Weighted clusters for the spin-1/2 J–Q model on the simple cubic lattice, Q = 0.5

Spins 1/2 sit on the infinite simple cubic lattice. Its 3D cell has one site (A), and A(1,0,0) is A shifted by (1,0,0) cells. Each cell's three bonds are equivalent, with J = 1: A–A(1,0,0), A–A(0,1,0), A–A(0,0,1).
H = Σ J Sᵢ·Sⱼ − Q Σ R counts each bond once, with Q = 0.5 and ħ = 1. Each cell has a term R on the rings A–A(0,0,1)–A(0,1,1)–A(0,1,0), A–A(0,0,1)–A(1,0,1)–A(1,0,0) and A–A(0,1,0)–A(1,1,0)–A(1,0,0). On a ring 1–2–3–4, R = Π₁₂Π₃₄ + Π₁₄Π₂₃, with the singlet projector Πᵢⱼ = 1/4 − Sᵢ·Sⱼ. Bound the ground-state energy per site, e.

Bounds are rounded outwards (lower ones down, upper ones up). Unless stated otherwise, gaps and percentages come from the printed numbers.

Let c be the mean of ⟨S·S⟩ over the bonds and r that of ⟨R⟩ over the rings. Then e = 3c − 1.5 r. One bond has S·S = −3/4, 1/4 at total spin 0, 1, with levels −0.75, 0.25. R lies between 0 and 3/2. Term by term, e ≥ −6 × 0.75 = −4.5000.

Any state bounds e from above. These repeat a unit along the given cell vectors, perhaps with commuting or disjoint gates on top, so that interval arithmetic can evaluate them on the infinite lattice.
optimized unit | repeated by | e ≤
two unentangled spins | (1,1,0) (1,0,1) (0,1,1) | −1.5 + 10⁻⁶
one 16-site cluster | (2,2,0) (2,−1,1) (1,−1,−2) | −1.6990
one 16-site cluster joined by four 4-site gates | (2,2,0) (2,−1,1) (1,−1,−2) | −1.7807

For Anderson's cluster bound, spread one cell's total couplings, 3 for c and −1.5 for r, over the matching terms in a cluster, to make an operator W. Averaged over its symmetry copies, ⟨W⟩ = e in the ground state, so e ≥ λ for its lowest eigenvalue λ. The weights can be tuned, and other terms added with weights that cancel over equivalent places, since neither changes that average. These are six of 29 clusters tried with tuned weights, each the best trade-off of bound and simplicity in its size range, except III, picked as a weaker contrast:
I, a square with two of its 16 neighbours: A, A(1,0,0), A(1,1,0), A(0,1,0), A(0,1,1), A(0,1,−1)
II, a hexagon with two of its 20 neighbours: A, A(1,0,0), A(1,1,0), A(1,1,1), A(0,1,1), A(0,0,1), A(0,1,0), A(0,1,2)
III, a hexagon with two of its 20 neighbours: A, A(1,0,0), A(1,1,0), A(1,1,1), A(0,1,1), A(0,0,1), A(0,1,0), A(1,0,1)
IV, A with its six neighbours and four further sites: A, A(−1,0,0), A(1,0,0), A(0,1,0), A(0,−1,0), A(0,0,1), A(0,0,−1), A(0,1,1), A(0,1,−1), A(0,−1,1), A(0,−1,−1)
V, A with its six neighbours and six further sites: A, A(−1,0,0), A(1,0,0), A(−2,0,0), A(2,0,0), A(0,1,0), A(0,−1,0), A(0,0,1), A(0,0,−1), A(0,1,1), A(0,1,−1), A(0,−1,1), A(0,−1,−1)
VI, A with its six neighbours and nine further sites: A, A(−1,0,0), A(1,0,0), A(−2,0,0), A(0,1,0), A(0,−1,0), A(0,0,1), A(0,0,−1), A(−1,1,0), A(−1,−1,0), A(−1,0,1), A(−1,0,−1), A(0,1,1), A(0,1,−1), A(0,−1,1), A(0,−1,−1)

The table has certified lower bounds on e, with the number of free weights in brackets. The gap is from a row's best bound to the best trial state's energy, relative to 1.5932, that state's depth below the infinite-temperature energy −0.1875.
cluster | sites | bonds | equal weights | tuned weights | added pair terms | added four-site terms | gap | seconds
I | 6 | 6 | −3.2964 | −2.5318 (2) | −2.5091 (4) | −2.5036 (5) | 45% | <0.1
II | 8 | 10 | −2.7299 | −2.4790 (6) | −2.4187 (13) | −2.3782 (61) | 38% | 0.3
III | 8 | 12 | −2.8149 | none free | none free | none free | 65% | 0.1
IV | 11 | 14 | −2.5514 | −2.1082 (2) | −2.0910 (6) | −2.0745 (27) | 18% | 2
V | 13 | 16 | −2.6699 | −2.1078 (3) | −2.0720 (9) | −2.0519 (37) | 17% | 9
VI | 16 | 23 | −2.2208 | −2.0688 (7) | −1.9970 (24) | not run | 14% | 28
On VI, tuned weights close 35% of the gap from −2.2208 and added pair terms 16%. The 6 sites of I beat the 8 of III by 0.3113.

Number the sites of VI from 1 to 16. Each row's terms share its weight evenly.
for | terms | equal weight | mean in a ground state of that W | tuned weight
c | 1–2 | 3/23 | −0.361 | 0.5
c | 1–3 | 3/23 | −0.190 | 0.9
c | 1–5, 1–6, 1–7, 1–8 | 12/23 | −0.295 | 2.1
c | 2–4 | 3/23 | −0.209 | 0.2
c | 2–9, 2–10, 2–11, 2–12 | 12/23 | −0.310 | 0.3
c | 5–9, 6–10, 7–11, 8–12 | 12/23 | −0.388 | −0.4
c | 5–13, 5–14, 6–15, 6–16, 7–13, 7–15, 8–14, 8–16 | 24/23 | −0.359 | −0.6
r | 2–9–5–1, 2–11–7–1, 10–2–1–6, 12–2–1–8 | −0.75 | 0.839 | −0.8
r | 1–7–13–5, 6–15–7–1, 8–1–5–14, 16–6–1–8 | −0.75 | 0.800 | −0.7
Equal weights let c be −0.388 on 5–9 but −0.190 on the equivalent 1–3. Tuning gives these two terms the weights −0.10 and 0.90, and both means become −0.323 in a mixture of the tuned W's lowest states. For total Sᶻ = 0, 1, 2, 3, 4, W's lowest levels are −2.0693, −2.0693, −2.0693, −2.0164, −1.9454, and no other sector goes below the least of them. With these rounded weights, interval Cholesky factorization proves W ≥ −2.0693, so e ≥ −2.0693. The table's −2.0688 comes from a separate certificate, with the weights tuned to seven decimals.

That optimum still tells apart operators that the lattice makes equivalent. Added terms equalize the sets (a), (b) and (c) in turn, each the best of up to four tried, using 13 of the 17 further free weights.
set | added terms | mean just before its turn | weight
(a) | S·S on 1–9, 1–10, 1–11, 1–12 | 0.213 | −1.2
(a) | S·S on 1–13, 1–14, 1–15, 1–16 | 0.196 | −1.43
(a) | S·S on 2–5, 2–6, 2–7, 2–8 | 0.224 | 0.59
(a) | S·S on 3–5, 3–6, 3–7, 3–8 | 0.242 | 0.49
(a) | S·S on 4–9, 4–10, 4–11, 4–12 | 0.248 | 0.38
(a) | S·S on 5–7, 5–8, 6–7, 6–8 | 0.238 | 0.62
(a) | S·S on 9–11, 9–12, 10–11, 10–12 | 0.245 | 0.21
(a) | S·S on 9–13, 9–14, 10–15, 10–16, 11–13, 11–15, 12–14, 12–16 | 0.238 | 0.34
(b) | S·S on 1–4 | 0.206 | −0.49
(b) | S·S on 2–3 | 0.230 | 0.26
(b) | S·S on 5–6, 7–8 | 0.237 | 0.01
(b) | S·S on 9–10, 11–12 | 0.246 | 0.07
(b) | S·S on 13–14, 13–15, 14–16, 15–16 | 0.245 | 0.15
(c) | S·S on 2–13, 2–14, 2–15, 2–16 | −0.201 | 0.14
(c) | S·S on 3–13, 3–14, 3–15, 3–16 | −0.241 | −0.18
(c) | S·S on 5–11, 5–12, 6–11, 6–12, 7–9, 7–10, 8–9, 8–10 | −0.208 | 0.04
The nine earlier weights are now 0.64, 1.02, 2.44, 0.2, 0.15, −0.46, −0.99, −0.73, −0.77. With this rounding, W ≥ −2.0012, so e ≥ −2.0012, a gain of 0.0681. With unrounded weights, the three steps bring 83%, 13% and 4% of the gain. The table's −1.9970 comes from a separate certificate, with all 24 free weights tuned to seven decimals.

The best lower bound is the table's entry for VI with added pair terms, whose certificate isn't printed. So −1.9970 ≤ e ≤ −1.7807, which is 0.2807 to 0.4970 below the unentangled state's −1.5. Diagonalizing 16 sites with periods (2,2,0) (2,−1,1) (1,−1,−2) gives an uncertified −2.0109, which the lower bound rules out for the infinite lattice.
uncertified mean | optimum of cluster VI | best trial state | difference × coefficient in e
c | −0.3140 | −0.2890 | 0.0750
r | 0.7033 | 0.6091 | 0.1413
The last column adds up to 0.2163, which is cluster VI's gap.

Retuning cluster V, without added terms, at other values of Q gives these bounds, beside its uncertified means:
Q | e ≥ | c | r
−0.1 | −0.7940 | −0.33 | 0.66
0.1 | −1.2138 | −0.33 | 0.72
0.3 | −1.6560 | −0.33 | 0.75
0.7 | −2.5645 | −0.32 | 0.76
0.9 | −3.0240 | −0.32 | 0.77
1.3 | −3.9480 | −0.31 | 0.77
Used as a trial state at another Q, the original ground state has energy e + (−3r)(Q − 0.5), which can't be below that row's bound. Since e ≤ −1.7807, Q = 1.3 gives r ≤ (−3.9480 + 1.7807)/(−2.4) ≤ 0.904 and Q = −0.1 gives r ≥ (−0.7940 + 1.7807)/1.8 ≥ 0.548.